Rydberg blockade on a 21-site patch of the maple-leaf lattice, at detuning Δ = −1

21 atoms sit on a triangular grid of spacing 1 (dots are empty):
   .   1   .   .   .   .
 .   2   3   .   .   .   .
   .   4   5   6   7   .
 8   9  10  11  12   .   .
  13   .   .  14  15  16
 .   .   .  17   .  18  19
   .   .  20  21   .   .
A radius of 1.3 blockades 35 pairs. No such pair may be doubly excited. In units of half the Rabi frequency, H = −Σ σˣᵢ − Δk on the allowed configurations, where k counts excited atoms and Δ = −1. Bound the lowest energy E₀.

Bounds, including those on Hψ/ψ, ⟨k⟩ and the cliques' levels, are rounded outwards (lower ones down, upper ones up). Widths come from the printed bounds.

Keeping the blockade only inside the cliques {1,2,3}, {4}, {5,10,11}, {6,7,12}, {8,9,13}, {14,15}, {16,18,19}, {17,20,21} enlarges the space, which can only lower the energy. Each clique is then a superatom whose drive grows as √size, with lowest level −(−1 + √(1 + 4×3))/2 > −1.303, −(−1 + √(1 + 4×2))/2 = −1 and −(−1 + √(1 + 4×1))/2 > −0.619, so E₀ ≥ −6×1.303 − 1 − 0.619 = −9.437.

Off-diagonal elements are ≤ 0, so E₀ ≥ min Hψ/ψ for any ψ > 0 (Barta). The N(k) configurations with k excitations leave at most F(k) atoms free to be excited. Take ψ = 0.46ᵏ. Then Hψ/ψ (last column) is lowest for an excited set that leaves the most free:
k | N | such a set | its free atoms | F | −k/0.46 + k − 0.46F ≥
0 | 1 | {} | {1…21} | 21 | −9.66
1 | 21 | {1} | {4…21} | 18 | −9.46
2 | 175 | {1,7} | {4,5,8,9,10,11,13…21} | 15 | −9.25
3 | 745 | {7,15,19} | {1…5,8,9,10,11,13,17,20,21} | 13 | −9.51
4 | 1728 | {1,7,15,19} | {4,5,8,9,10,11,13,17,20,21} | 10 | −9.3
5 | 2134 | {1,4,7,8,11} | {15…21} | 7 | −9.09
6 | 1252 | {1,4,7,11,15,19} | {8,13,17,20,21} | 5 | −9.35
7 | 266 | {1,4,7,8,11,15,19} | {17,20,21} | 3 | −9.6
8 | 6 | {1,4,7,8,11,15,17,19} | {} | 0 | −9.4
So this ψ gives E₀ ≥ −9.66. From above, ψ = 0.4ᵏ weights the rows by N×0.16ᵏ, mostly k = 0 (7.5%), k = 1 (25.3%), k = 2 (33.8%), k = 3 (23.0%), k = 4 (8.5%) and k = 5 (1.7%). The unrounded weights give ⟨k⟩ ≥ 2.053, so E₀ ≤ −(−1 + 2/0.4)⟨k⟩ ≤ −8.21.

Now let ψ be any function of k. Barta gives E₀ ≥ −9.37 if every ratio r(k) = ψ(k+1)/ψ(k) has F(k)r(k) ≤ 9.37 + k − k/r(k−1). Rounding each down:
  r(0) = 9.37/21 → 0.446
  r(1) = (9.37 + 1 − 1/0.446)/18 → 0.451
  r(2) = (9.37 + 2 − 2/0.451)/15 → 0.462
  r(3) = (9.37 + 3 − 3/0.462)/13 → 0.452
  r(4) = (9.37 + 4 − 4/0.452)/10 → 0.452
  r(5) = (9.37 + 5 − 5/0.452)/7 → 0.472
  r(6) = (9.37 + 6 − 6/0.472)/5 → 0.531
  r(7) = (9.37 + 7 − 7/0.531)/3 → 1.062
and finally 9.37 + 8 − 8/1.062 ≈ 9.8 ≥ 0. This is a tridiagonal eigenproblem with squared off-diagonals (k+1)F(k) = 21, 36, 45, 52, 50, 42, 35, 24. Rayleigh's upper bound replaces F(k) by its mean (k+1)N(k+1)/N(k), giving 21, 2²×175/21 ≈ 33.3, 3²×745/175 ≈ 38.3, 4²×1728/745 ≈ 37.1, 5²×2134/1728 ≈ 30.9, 6²×1252/2134 ≈ 21.1, 7²×266/1252 ≈ 10.4, 8²×6/266 ≈ 1.44.

Barta's and Rayleigh's bounds, each optimized separately, with parameters counted after symmetry and widths relative to the 8.2921 that driving provably gains:
  ψ(k), from the two tridiagonal eigenvalues (8 parameters): [−9.3604, −8.2196], 14%
  a factor per excited atom (18 parameters, 0.1 s): [−9.1660, −8.2823], 11%
  × a function of k (25 parameters, 0.4 s): [−8.8176, −8.2835], 6.4%
  × a factor per free atom (38 parameters, 1 s): [−8.3466, −8.2918], 0.66%
  × pair factors at distance 2 in the blockade graph (64 parameters, 6 s): [−8.3218, −8.2919], 0.36%
  eigenvector (all 6328 configurations): [−8.2922, −8.2921]

Eigenvectors also give E₀ ≥ −7.7759 at Δ = −1.25 and −8.8589 at −0.75. By concavity in Δ, the ground state's ⟨k⟩ lies between 4(8.2921 − 7.7759) = 2.0648 and 4(8.8589 − 8.2921) = 2.2672.